Magnetization steps of spins 1/2 on a heptagonal antiprism

All 14 sites have spin s = 1/2. H = Σ J Sᵢ·Sⱼ over 28 bonds:
J = 1 on the path 1–2–…–14, 1–7, 1–8, 1–9, 2–9, 2–10, 3–10, 3–11, 4–11, 4–12, 5–12, 5–13, 6–13, 6–14, 7–14, 8–14
Bound the lowest energy E(S) of each total spin. With M the total Sᶻ, which M are provably the ground state's in H − hM?

Bounds on E(S) are rounded outwards (lower ones down, upper ones up), and the largest ε is rounded up. Gaps, steps and percentages come from the printed numbers.

The polarized state has E(7) = 28×0.25 = 7. A magnon Σ uᵢS⁻ᵢ lowers this by ε if εuᵢ = Σⱼ J sⱼ(uᵢ − uⱼ). Here Σⱼ J sⱼ is 2 on every site, which leads to ε(ε − 2)(ε³ − 6ε² + (41/4)ε − 29/8)²(ε³ − 7ε² + (63/4)ε − 91/8)² = 0. The largest ε is the top root of ε³ − 7ε² + (63/4)ε − 91/8, just under 3.1235 (2-fold). Magnons are bosons whose hard cores and SᶻSᶻ repulsion (J > 0) only raise the energy, so E(7 − k) ≥ 7 − 3.1235k, and ε is the saturation field.

For S = 3, split H − 3.25M into solvable pieces and their symmetry images, whose minima add up to a lower bound. S(A) sums the spins on the sites A, and a ⊗ b → c gives the sizes of two spins and of their sum. M′ is a piece's own M:
  0.5 S₁·S₂ − 0.5M′ is least at 1/2 ⊗ 1/2 → 0: 0.5×(−0.75) − 0.5×0 = −0.375 [14 images]
  0.25 S(1,2,9)² − 0.75M′ is least at spin 1/2: 0.25×0.75 − 0.75×(1/2) = −0.1875 [14 images]
Bonds in several pieces get their full J: 2×0.5 = 1 on 1–2, 1–8 (and bonds equivalent by symmetry). The pieces' fields total 3×0.75 + 2×0.5 = 3.25 on every site. Subtract the squares' s(s+1) terms, 7.875. The sum is −14×0.375 − 14×0.1875 − 7.875 = −15.75, so at M = S, E(S) ≥ −15.75 + 3.25S.

A moment bound minimizes ⟨H⟩ requiring only ⟨O†O⟩ ≥ 0 for spin polynomials O of a given degree (at degree 3, scalars and vectors on connected sites), and that S² acts as S(S+1) in the moments used. From degree 2 it also uses two facts about a sector's lowest state: ⟨[H, Sᵢ·Sⱼ×Sₖ]⟩ = 0, and ⟨[O, [H, O]]⟩ ≥ 0 for O = Σ c Sᵢ·Sⱼ. At S = 3 the sizes are 7 (<0.1 s), 145 (0.1 s) and 624 (0.7 s) moments. Certified bounds on E(S), with the pieces retuned for each S:
S | multiplets | magnons ≥ | pieces ≥ | degree 1 ≥ | degree 2 ≥ | degree 3 ≥ | trial ≤
6 | 13 | 3.876 | 3.750 | −2.427 | 3.746 | 3.876 | 3.877
5 | 77 | 0.753 | 0.500 | −5.104 | 0.683 | 0.881 | 0.963
4 | 273 | −2.371 | −2.750 | −7.335 | −1.962 | −1.749 | −1.574
3 | 637 | −5.494 | −6.000 | −9.120 | −4.119 | −3.937 | −3.699
2 | 1001 | −8.618 | −8.500 | −10.459 | −5.714 | −5.565 | −5.282
1 | 1001 | −11.741 | −8.750 | −11.351 | −6.705 | −6.549 | −6.355
0 | 429 | −14.865 | −8.750 | −11.797 | −7.097 | −6.975 | −6.931

Relative to the spectrum's width, about 7 + 6.931 = 13.931, the worst gaps to the trial energies are 57% for magnons (at S = 0), 23% for pieces (at S = 2), 45% for degree 1 (at S = 6), 3.1% for degree 2 (at S = 2) and 2.0% for degree 3 (at S = 2).

M = S is lowest wherever its trial energy − hS is below the lower bound − hS′ of every other spin S′. That proves these steps below saturation:
  M = 0 between h = 0 and −6.549 + 6.931 = 0.382
  M = 1 between h = −6.355 + 6.975 = 0.62 and −5.565 + 6.355 = 0.79
  M = 2 between h = −5.282 + 6.549 = 1.267 and −3.937 + 5.282 = 1.345
  M = 3 between h = −3.699 + 5.565 = 1.866 and −1.749 + 3.699 = 1.95
  M = 4 between h = −1.574 + 3.937 = 2.363 and 0.881 + 1.574 = 2.455
  M = 5 between h = 0.963 + 1.749 = 2.712 and 3.876 − 0.963 = 2.913
  M = 6 between h = 3.877 − 0.881 = 2.996 and 7 − 3.877 = 3.123
The widest of these, at M = 0, spans 12% of the saturation field.